A massless particle in the isochrone potential: local-energy bounds for a nonlocal operator

In the continuum in three dimensions (ħ = c = 1), H = |p| + V(r), where |p| = √(−∇²) and V = −4/(1 + √(1 + r²)). Bound the lowest level E for ℓ = 0 and ℓ = 1. Gaps are relative to the binding energy.

Bounds are rounded outwards (lower ones down, upper ones up). Gaps come from the printed numbers.

Dividing out r^ℓ turns each sector into the radial problem in D = 3 + 2ℓ dimensions. The kernel of |p| is negative off the diagonal, so Barta's inequality survives: E ≥ inf L, with L = V + (|p|ψ)/ψ, for any positive ψ. Take ψ = z^h Q(z), with z = a²/(a² + r²), h = (D + 1)/2 and a polynomial Q. Since z^h is the Poisson kernel, |p| acts on it by a derivative in a, and further derivatives give |p|z^(h+j) = z^h Tⱼ(z)/a, with T₀ = 2hz − 1 and Tⱼ₊₁ = Tⱼ + [Tⱼ/2 − (1 − z)(hTⱼ + zTⱼ′)]/(h + j). For each number of terms, a is chosen anew and linear programs choose Q, which is rounded to integers, and interval arithmetic proves each infimum. The tables show L at a few radii, the Ritz upper bound from the same functions, and the gap between the two bounds.

For ℓ = 0, D = 3, and the recursion starts with T₀ = −1 + 4z, T₁ = −1/4 − 2z + 6z², T₂ = −1/8 − z/2 − 3z² + 8z³ and T₃ = −5/64 − z/4 − 3z²/4 − 4z³ + 10z⁴.
- a = 2.5 and Q = 1 give L = V + (−2 + 8z)/5 ≥ −0.8, tightest at r = 0. This ψ has ⟨|p|⟩ = 3/5 and ⟨V⟩ ≈ −1.2838.
- a = 2.5 and Q = 6 + z give L = V + (−25 + 88z + 24z²)/(10Q) ≥ −0.761, tightest at r ≈ 0 and 4.7.
- a = 2.5 and Q = 24 − 19z + 14z² give L = V + (−42 + 254z − 312z² + 224z³)/(5Q) ≥ −0.696, tightest at r ≈ 0 and 2.2.
- a = 2.5 and Q = 42 − 18z − z² + 13z³ give L = V + (−2457 + 12880z − 7344z² − 3840z³ + 8320z⁴)/(160Q) ≥ −0.689, tightest at r ≈ 1.7 and 4.3.
- a = 2.5 and Q = 191 − 18z − 311z² + 690z³ − 595z⁴ + 209z⁵ give L ≥ −0.68571, tightest at r ≈ 0, 1.1 and 4.2.
terms | L(0.4) | L(1.2) | L(2.5) | L(5) | L(12) | lower | upper | gap | lower bound's time
1 | −0.766 | −0.661 | −0.683 | −0.736 | −0.640 | −0.8 | −0.6838 | 17% | 20 ms
2 | −0.727 | −0.646 | −0.699 | −0.760 | −0.659 | −0.761 | −0.6839 | 11% | 0.3 s
3 | −0.683 | −0.678 | −0.694 | −0.674 | −0.582 | −0.696 | −0.6846 | 1.7% | 0.1 s
4 | −0.6811 | −0.6840 | −0.6856 | −0.6871 | −0.5998 | −0.689 | −0.68475 | 0.62% | 0.2 s
6 | −0.68491 | −0.68564 | −0.68542 | −0.68447 | −0.6051 | −0.68571 | −0.684793 | 0.13% | 0.2 s
With up to eight terms Ritz reaches −0.684803, which leaves a gap of 0.13% of the binding energy, itself about 0.685.

For ℓ = 1, D = 5, and the recursion starts with T₀ = −1 + 6z, T₁ = −1/6 − 2z + 8z², T₂ = −1/16 − 3z/8 − 3z² + 10z³ and T₃ = −1/32 − 3z/20 − 3z²/5 − 4z³ + 12z⁴.
- a = 3 and Q = 1 give L = V + (−1 + 6z)/3 ≥ −0.54, tightest at r ≈ 9.2. This ψ has ⟨|p|⟩ = 5/6 and ⟨V⟩ ≈ −1.0985.
- a = 4 and Q = 7 − 15z + 13z² give L = V + (−85 + 1074z − 2544z² + 2080z³)/(64Q) ≥ −0.366, tightest at r ≈ 0 and 3.4.
- a = 4 and Q = 6 − 7z − z² + 7z³ give L = V + (−2395 + 23676z − 27456z² − 18240z³ + 40320z⁴)/(1920Q) ≥ −0.344, tightest at r ≈ 0, 3.0 and 14.
- a = 4 and Q = 78 − 214z + 328z² − 129z³ − 163z⁴ + 146z⁵ give L ≥ −0.3074, tightest at r ≈ 2.3, 4.6 and 13.
- With two terms the search removed under 15% of the error, so no bound is listed.
terms | L(0.8) | L(2) | L(4) | L(10) | L(20) | lower | upper | gap | lower bound's time
1 | −0.220 | −0.185 | −0.394 | −0.530 | −0.480 | −0.54 | −0.2651 | 91% | 7 ms
3 | −0.242 | −0.243 | −0.349 | −0.301 | −0.305 | −0.366 | −0.3010 | 22% | 0.1 s
4 | −0.245 | −0.278 | −0.311 | −0.329 | −0.329 | −0.344 | −0.3010 | 14% | 0.1 s
6 | −0.2600 | −0.3041 | −0.3055 | −0.3028 | −0.2987 | −0.3074 | −0.30125 | 2.0% | 0.2 s
With up to eight terms Ritz reaches −0.30125, which leaves a gap of 2.0% of the binding energy, itself about 0.301.

The step from ℓ = 0 to ℓ = 1 is between 0.3774 and 0.3845.